Cutting the undecapentaenyl radical into fragments: lower bounds in the Hubbard model

The molecule is C₁₁H₁₃, with the SMILES [CH2]C=CC=CC=CC=CC=C. Its 11 carbons, numbered in that order, have one π orbital each, and the 10 bonds are 1–2–…–11. The Hamiltonian is H = −t Σ hᵢⱼ + U Σ nᵢ↑nᵢ↓, where hᵢⱼ = Σσ (c†ᵢσ cⱼσ + h.c.) hops along a bond. Here t = 1 and U = 3, so energies are in units of t.

We bound E₀, the lowest energy of this finite lattice model with 11 π electrons, using interacting pieces of at most four atoms.

Bounds are rounded outwards (lower ones down, upper ones up), unless marked “about”. Gaps and percentages come from the printed numbers.

From above, the best determinant found gives −6.006 and a Lanczos vector of spin 1/2 over 213,444 determinants gives E₀ ≤ −7.089, with a hopping energy of −11.2. For a lower bound, put xᵢ = nᵢ − 1 and qᵢ = xᵢ²/2. Since Σxᵢ = 0, the on-site terms equal 3Σqᵢ. If H is cut into pieces, E₀ is at least the sum of their lowest eigenvalues, each taken over all electron numbers N and spins S (Anderson's bound).

Start with the stars (an atom and its neighbours). A piece that lies inside a larger one is dropped. Each term is shared equally among those of the nine pieces that contain it. Like pieces share a row.

piece | how many | N, S | energy ≥
−h₁₂ − (1/2)h₂₃ + 3q₁ + (3/2)q₂ + q₃ | 2 | 3, 1/2 | −1.3378
−(1/2)(h₂₃ + h₃₄) + (3/2)q₂ + q₃ + q₄ | 2 | 3, 1/2 | −0.8624
−(1/2)(h₃₄ + h₄₅) + q₃ + q₄ + q₅ | 5 | 3, 1/2 | −0.9101

So E₀ ≥ −2×1.3378 − 2×0.8624 − 5×0.9101 = −8.9509. The pieces' ground states disagree: ⟨h₂₃⟩ is 0.75 in {1, 2, 3} but 1.14 in {2, 3, 4} (the symmetry-averaged trial state has 0.88), and ⟨q₃⟩ is 0.049 in {1, 2, 3} but 0.160 in {2, 3, 4} (the trial state has 0.127). Moving a little of a term to the piece where it contributes the higher energy raises the sum.

The next table tunes the shares, then adds a free-electron piece that spans the whole graph (its minimum is −Σ|one-electron levels|), and then lets overlapping pieces trade terms Sᵢ·Sⱼ, xᵢxⱼ and longer hops that cancel in the sum.

pieces | how many | atoms in each | equal | tuned | free piece | trades | gap/hopping energy | seconds
bonds | 10 | 2 | −13.428 | −13.385 | −10.975 | −10.975 | 35% | 0.5
stars | 9 | 3 | −8.951 | −8.217 | −8.217 | −8.167 | 9.6% | 1.0
connected sets of four | 8 | 4 | −9.034 | −7.853 | −7.853 | −7.574 | 4.3% | 2.0

For the connected sets of four, the three steps remove 61%, 0% and 14% of the equal shares' gap. Without the free piece, the tuned bonds do worse than simply dropping U, which gives about −13.19.

Here is a whole certificate on the connected sets of four, with the shares from the column “trades” rounded. Copies are images under the symmetry (1↔11, 2↔10, 3↔9, 4↔8, 5↔7). A piece's slack is its mean in the symmetry-averaged trial state less its bound.

piece | copies | N, S | energy ≥ | slack
−0.96h₁₂ − 0.04h₁₄ − 0.78h₂₃ − 0.4h₃₄ + 3q₁ + 3.02q₂ + 2.05q₃ + 0.07q₄ + 0.04x₂x₃ − 0.17x₂x₄ − 0.45x₃x₄ + 0.12S₂·S₃ + 0.13S₂·S₄ − 0.36S₃·S₄ | 2 | 3, 1/2 or 5, 1/2 | −1.407 | 0.032
−0.19h₂₃ − 0.06h₂₅ − 0.29h₃₄ − 0.34h₄₅ − 0.02q₂ + 1.08q₃ + 1.53q₄ − 0.05q₅ − 0.04x₂x₃ + 0.17x₂x₄ + 0.52x₃x₄ − 0.06x₃x₅ − 0.29x₄x₅ − 0.12S₂·S₃ − 0.13S₂·S₄ + 0.21S₃·S₄ − 0.02S₃·S₅ − 0.01S₄·S₅ | 2 | 4, 0 | −0.651 | 0.042
−0.27h₃₄ − 0.07h₃₆ − 0.36h₄₅ − 0.25h₅₆ − 0.13q₃ + 1.39q₄ + 1.53q₅ + 0.01q₆ − 0.07x₃x₄ + 0.06x₃x₅ + 0.36x₄x₅ − 0.12x₅x₆ + 0.15S₃·S₄ + 0.02S₃·S₅ + 0.14S₄·S₅ − 0.01S₄·S₆ − 0.15S₅·S₆ | 2 | 4, 0 | −0.679 | 0.048
−0.25h₄₅ − 0.07h₄₇ − 0.38h₅₆ − 0.29h₆₇ + 0.01q₄ + 1.59q₅ + 1.49q₆ − 0.07q₇ − 0.07x₄x₅ + 0.31x₅x₆ − 0.19x₆x₇ − 0.13S₄·S₅ + 0.01S₄·S₆ + 0.11S₅·S₆ + 0.04S₆·S₇ | 2 | 4, 0 | −0.640 | 0.044
−0.04(h₁₂ + h₃₄ + h₈₉ + h₁₀,₁₁) + 0.04(h₁₄ + h₈,₁₁) − 0.03(h₂₃ + h₉,₁₀) + 0.06(h₂₅ + h₇,₁₀) + 0.07(h₃₆ + h₄₇ + h₅₈ + h₆₉) − 0.05(h₄₅ + h₇₈) − 0.08(h₅₆ + h₆₇) | 1 | free | −0.849 | 0.182

So E₀ ≥ −2×1.407 − 2×0.651 − 2×0.679 − 2×0.640 − 0.849 = −7.603. The slacks of all copies add up to 0.514, which is this certificate's gap, and 35% of that lies in the free piece. The best entry in the table of all the cuts gives −7.574 ≤ E₀ ≤ −7.089.